A lower bound from overlapping impurity models for an acyclic C₁₄H₁₆ hydrocarbon in the Hubbard model

The molecule is C₁₄H₁₆, with the SMILES C=CC=CC(=C)C=CC=C(C=C)C=C. Its 14 carbons, numbered in that order, have one π orbital each, and the 13 bonds are 1–2–3–4–5–6, 7–8–9–10–11–12, 13–14, 5–7 and 10–13. The Hamiltonian is H = −t Σ hᵢⱼ + U Σ nᵢ↑nᵢ↓, where hᵢⱼ = Σσ (c†ᵢσ cⱼσ + h.c.) hops along a bond. Here t = 1 and U = 3, so energies are in units of t.

We bound E₀, the lowest energy of this finite lattice model with 14 π electrons, by writing H as small impurity models plus free electrons.

Bounds are rounded outwards (lower ones down, upper ones up, after a tiny safety margin that can shift even round values). Gaps and their percentages come from the printed numbers.

The Hückel levels are ±2.093, ±1.932, ±1.514, ±1.118, ±1, ±0.518 and ±0.282, so 14 free electrons close a shell below a gap of 0.564. The best determinant found, which breaks spin symmetry with |n↑ − n↓| up to 0.81, gives −7.680 and a matrix-product state of bond dimension 320 gives E₀ ≤ −9.142. The difference, 1.462, serves as the correlation energy.

Let P be the spin-summed density matrix of free electrons at a temperature τ. For τ = 0.7, the best of seven tried for single atoms, the chemical potential is 0.00 and the occupations, each rounded from its full value, are 1.90, 1.88, 1.79, 1.66, 1.61, 1.35, 1.20, 0.80, 0.65, 0.39, 0.34, 0.21, 0.12 and 0.10. In P, atom i is tied to just one other orbital, its bath fᵢ ∝ Σ Pᵢⱼcⱼ over j ≠ i. Since 3n↑n↓ = 1.5(n − 1)² + 1.5(n − 1), we take from H, for each atom, the two-orbital piece 1.5(nᵢ − 1)² − vΣσ(c†ᵢσfᵢσ + h.c.), with fᵢ normalized. What remains has no interaction, and the lowest energies of all the parts add up to a lower bound, although the fᵢ overlap. A piece's lowest energy is 0.75 − √(0.5625 + 4v²). Below, fᵢ is row i of 100P, rounded and without its smallest entries, for the first of the equivalent atoms; v is tuned; and the slack is the piece's mean in the symmetry-averaged trial state less its bound.

atoms | fᵢ ∝ | v | energy ≥ | slack
1 | 55c₂ − 7c₄ | 0.41 | −0.3613 | 0.048
2 | 55c₁ + 49c₃ − 5c₅ | 0.64 | −0.7336 | 0.082
3 | 50c₄ + 49c₂ − 6c₆ − 5c₇ | 0.54 | −0.5649 | 0.106
4 | 50c₃ + 44c₅ − 7c₁ − 5c₈ | 0.5 | −0.5001 | 0.101
5 | 50c₆ + 44c₄ + 44c₇ − 5c₂ − 5c₉ | 0.77 | −0.9630 | 0.122
6 | 50c₅ − 6c₃ − 6c₈ | 0.33 | −0.2491 | 0.082
7 | 50c₈ + 44c₅ − 5c₃ − 5c₁₀ | 0.49 | −0.4841 | 0.120
8 | 50c₇ + 50c₉ − 6c₆ − 5c₄ − 5c₁₁ − 5c₁₃ | 0.62 | −0.6992 | 0.104
9 | 50c₈ + 45c₁₀ − 6c₁₂ − 6c₁₄ − 5c₅ | 0.5 | −0.5001 | 0.120
10 | 45c₉ + 44c₁₁ + 44c₁₃ − 5c₇ | 0.61 | −0.6821 | 0.150
11, 13 | 56c₁₂ + 44c₁₀ − 6c₁₄ − 5c₈ | 0.63 | −0.7164 | 0.073
12, 14 | 56c₁₁ − 6c₉ − 6c₁₃ | 0.41 | −0.3613 | 0.048

The 14 pieces add up to at least −7.8929. H's one-body matrix less theirs has eigenvalues e = ±0.652, ±0.500, ±0.219, ±0.048, ±0.006, ±0.002 and ±0.001, and the remainder is Σ e(n − 1) over those orbitals. With 14 electrons Σ e(n − 1) is at least −2.857, so E₀ ≥ −2.857 − 7.8929 = −10.7499. The 14 pieces' slacks add up to 1.277, which is 79% of the 1.6079 between this and the upper bound. The pieces take so much hopping that the gap at the Fermi level shrinks from 0.564 to almost nothing in the remainder.

With P unrounded, τ sets how far the baths reach. A piece can also be a bond with its baths (orthogonalized to it and each other), any one-body terms and tuned shares of U. Each bound is found and verified in about 0.2 s for atoms and 0.8 s for bonds, and gaps are shares of the correlation energy.

τ | neighbours' share of Σ Pᵢⱼ², i ≠ j | E₀ ≥ from 14 atoms | gap | E₀ ≥ from 13 bonds | gap
0.1 | 86% | −11.925 | 190% | −9.987 | 58%
0.2 | 91% | −11.493 | 161% | −9.972 | 57%
0.3 | 94% | −11.146 | 137% | −9.908 | 52%
0.5 | 97% | −10.821 | 115% | −9.712 | 39%
0.7 | 99% | −10.762 | 111% | −9.582 | 30%
1 | 99.5% | −10.808 | 114% | −9.551 | 28%
2 | >99.9% | −10.967 | 125% | −9.686 | 37%

At τ = 1, the 14 connected triples with their baths (up to six orbitals, 23 s) give E₀ ≥ −9.359, a gap of 15%. Without baths, the bounds and gaps are −16.913 (532%) for atoms, −13.653 (309%) for bonds, −10.784 (112%) for triples and −9.839 (48%) for connected sets of four. At best, −9.359 ≤ E₀ ≤ −9.142. At other U, the best of those temperatures give:

U | best determinant | E₀ ≤ | τ | E₀ ≥ from atoms | gap | τ | E₀ ≥ from bonds | gap
0.5 | −15.162 | −15.240 | 0.2 | −15.437 | 253% | 0.1 | −15.279 | 50%
1 | −13.412 | −13.723 | 0.3 | −14.262 | 173% | 0.1 | −13.852 | 41%
2 | −10.095 | −11.147 | 0.5 | −12.336 | 113% | 0.7 | −11.458 | 30%
4 | −6.069 | −7.620 | 1 | −9.436 | 117% | 1 | −8.053 | 28%
8 | −3.195 | −4.361 | 2 | −5.958 | 137% | 2 | −4.700 | 29%